The order of the low levels of He₅⁸⁺ (centred tetrahedron, R = 1.25 bohr)

Two electrons move in the continuum around fixed nuclei: He(2), He(3), He(4) and He(5) form a regular tetrahedron, at a distance R from He(1) at its centre, where R = 1.25. In atomic units Ĥ = h₁ + h₂ + 1/r₁₂, with h = −∇²/2 − 2/r_He(1) − 2/r_He(2) − 2/r_He(3) − 2/r_He(4) − 2/r_He(5). Energies omit the nuclear repulsion, 4·4/1.25 + 6·4/2.0412 ≈ 24.558. The point group is Td, with He(1) at (0, 0, 0) and He(2) at (0.72, 0.72, 0.72) and the others placed by symmetry. Levels are numbered 1¹A₁, 2¹A₁, … in each sector. How much of their order can be proved?

Bounds are rounded outwards (lower ones down, upper ones up). Gaps come from the printed numbers.

The states of h below −2.37 are counted by the eigenvalues above 1 of its Birman–Schwinger kernel. Expanding that in 1925 Sturmians, with a bound on the rest, shows that eigenvalue number 27 is at most 0.965, so there are only 26: 4×a₁ + 5×t₂ + 2×e + t₁. Gaussian orbitals |i⟩ approximate those, and 2×t₂ + a₁ + e more allow for correlation. Bounds on their residuals prove h ≥ Σ eᵢ|i⟩⟨i| − 2.37(1 − P), where P projects on all 35. These are the main ones used below, with their radius about the centre of charge, their mean inverse distance from each kind of centre (which shows where they sit) and their e:

orbital | √⟨r²⟩ | ⟨1/r_He(1)⟩ | ⟨1/r_He(2)⟩ | e
1a₁ | 0.802 | 2.04 | 0.83 | −8.417
1t₂ | 1.29 | 0.91 | 0.93 | −6.461
2a₁ | 1.39 | 1.39 | 0.86 | −5.559
2t₂ | 1.48 | 0.82 | 0.71 | −4.532
1e | 1.7 | 0.70 | 0.62 | −4.052
3a₁ | 2.0 | 0.59 | 0.64 | −3.505
3t₂ | 2.2 | 0.65 | 0.53 | −3.423

Without repulsion a configuration has its bare energy, the sum of its e. A state with an electron outside P is only known to lie above −8.417 − 2.37 = −10.787, a ceiling on every bound from these orbitals. Bazley's projection restores part of the repulsion: by Cauchy–Schwarz, 1/r₁₂ is at least the operator that is (Q r₁₂ Q)⁻¹ on a set Q of configurations and 0 elsewhere, so that replacement lowers every level. Here Q holds all 1225 products, and the true Ĥ in the same space gives upper bounds (49 s). Each gap is relative to the level's distance below the one-electron ion at −8.416.

level | leading configuration (uncertified) | its bare energy | lower | upper | gap
1¹A₁ | (1a₁)² 97% | −8.417 − 8.417 = −16.834 | −15.713 | −15.642 | 0.98%
1³T₂ | 1a₁ 1t₂ over 99% | −8.417 − 6.461 = −14.878 | −14.176 | −14.162 | 0.24%
1¹T₂ | 1a₁ 1t₂ 97% | −8.417 − 6.461 = −14.878 | −14.005 | −13.962 | 0.78%
1³A₁ | 1a₁ 2a₁ over 99% | −8.417 − 5.559 = −13.976 | −13.278 | −13.246 | 0.66%
2¹A₁ | 1a₁ 2a₁ 91% | −8.417 − 5.559 = −13.976 | −13.061 | −12.919 | 3.2%
1³T₁ | (1t₂)² over 99% | −6.461 − 6.461 = −12.922 | −12.349 | −12.340 | 0.23%
1¹E | (1t₂)² 96% | −6.461 − 6.461 = −12.922 | −12.349 | −12.339 | 0.25%
2³T₂ | 1a₁ 2t₂ 98% | −8.417 − 4.532 = −12.949 | −12.274 | −12.250 | 0.63%
2¹T₂ | 1a₁ 2t₂ 70% | −8.417 − 4.532 = −12.949 | −12.273 | −12.237 | 0.94%
3¹T₂ | (1t₂)² 63% | −6.461 − 6.461 = −12.922 | −12.074 | −12.010 | 1.8%
3¹A₁ | (1t₂)² 89% | −6.461 − 6.461 = −12.922 | −11.938 | −11.838 | 2.9%
1³E | 1a₁ 1e 98% | −8.417 − 4.052 = −12.469 | −11.854 | −11.833 | 0.61%
2¹E | 1a₁ 1e 95% | −8.417 − 4.052 = −12.469 | −11.823 | −11.792 | 0.92%
3³T₂ | 1t₂ 2a₁ 97% | −6.461 − 5.559 = −12.020 | −11.434 | −11.415 | 0.63%
2³A₁ | 1a₁ 3a₁ 97% | −8.417 − 3.505 = −11.922 | −11.406 | −11.368 | 1.3%
4¹A₁ | 1a₁ 3a₁ 94% | −8.417 − 3.505 = −11.922 | −11.398 | −11.341 | 1.9%
4³T₂ | 1a₁ 3t₂ 96% | −8.417 − 3.423 = −11.840 | −11.330 | −11.297 | 1.1%
4¹T₂ | 1a₁ 3t₂ 76% | −8.417 − 3.423 = −11.840 | −11.318 | −11.254 | 2.3%
5¹T₂ | 1t₂ 2a₁ 67% | −6.461 − 5.559 = −12.020 | −11.196 | −11.118 | 2.9%

The same calculation puts every other level at −10.927 or above, so exactly 4·1 + 2·2 + 7·3 + 1·6 + 5·9 = 80 states lie lower, counting each level's spin and spatial degeneracy. The proved order is 1¹A₁ < 1³T₂ < 1¹T₂ < 1³A₁ < 2¹A₁ < {1³T₁, 1¹E} < {2³T₂, 2¹T₂} < 3¹T₂ < {3¹A₁, 1³E} < 2¹E < 3³T₂ < {2³A₁, 4¹A₁} < {4³T₂, 4¹T₂} < 5¹T₂, with overlapping enclosures in braces. Repulsion puts 4¹T₂ below 5¹T₂, although 1a₁ 3t₂ starts 0.180 above 1t₂ 2a₁.

Separate Temple–Lehmann bounds with correlated Gaussians narrow 1¹A₁ to [−15.649646, −15.649337], 1³T₂ to [−14.163374, −14.163219], 1¹T₂ to [−13.967796, −13.967433], 2¹T₂ to [−12.2487, −12.2428] and 3¹T₂ to [−12.0274, −12.0200]. That sharpens the order to 1¹A₁ < 1³T₂ < 1¹T₂ < 1³A₁ < 2¹A₁ < {1³T₁, 1¹E} < 2³T₂ < 2¹T₂ < 3¹T₂ < {3¹A₁, 1³E} < 2¹E < 3³T₂ < {2³A₁, 4¹A₁} < {4³T₂, 4¹T₂} < 5¹T₂.

Where one configuration makes up at least half of both a triplet and a singlet of the same symmetry, the best of these enclosures test Hund's rule. The means are those of the pure configuration in each spin:

configuration | levels | ⟨r₁₂⟩ | ⟨1/r₁₂⟩ | singlet − triplet | lower level
1a₁ 1t₂ | 1³T₂, 1¹T₂ | 1.55, 1.29 | 0.732, 0.987 | [0.195423, 0.195941] | triplet
1a₁ 2a₁ | 1³A₁, 2¹A₁ | 1.52, 1.41 | 0.742, 1.11 | [0.185, 0.359] | triplet
1a₁ 2t₂ | 2³T₂, 2¹T₂ | 1.60, 1.54 | 0.719, 0.827 | [0.0013, 0.0312] | triplet
1a₁ 1e | 1³E, 2¹E | 1.75, 1.73 | 0.655, 0.704 | [0.010, 0.062] | triplet
1t₂ 2a₁ | 3³T₂, 5¹T₂ | 1.94, 1.56 | 0.613, 0.884 | [0.219, 0.316] | triplet
1a₁ 3a₁ | 2³A₁, 4¹A₁ | 2.02, 2.02 | 0.569, 0.591 | [−0.030, 0.065] | undecided
1a₁ 3t₂ | 4³T₂, 4¹T₂ | 2.19, 2.16 | 0.555, 0.637 | [−0.021, 0.076] | undecided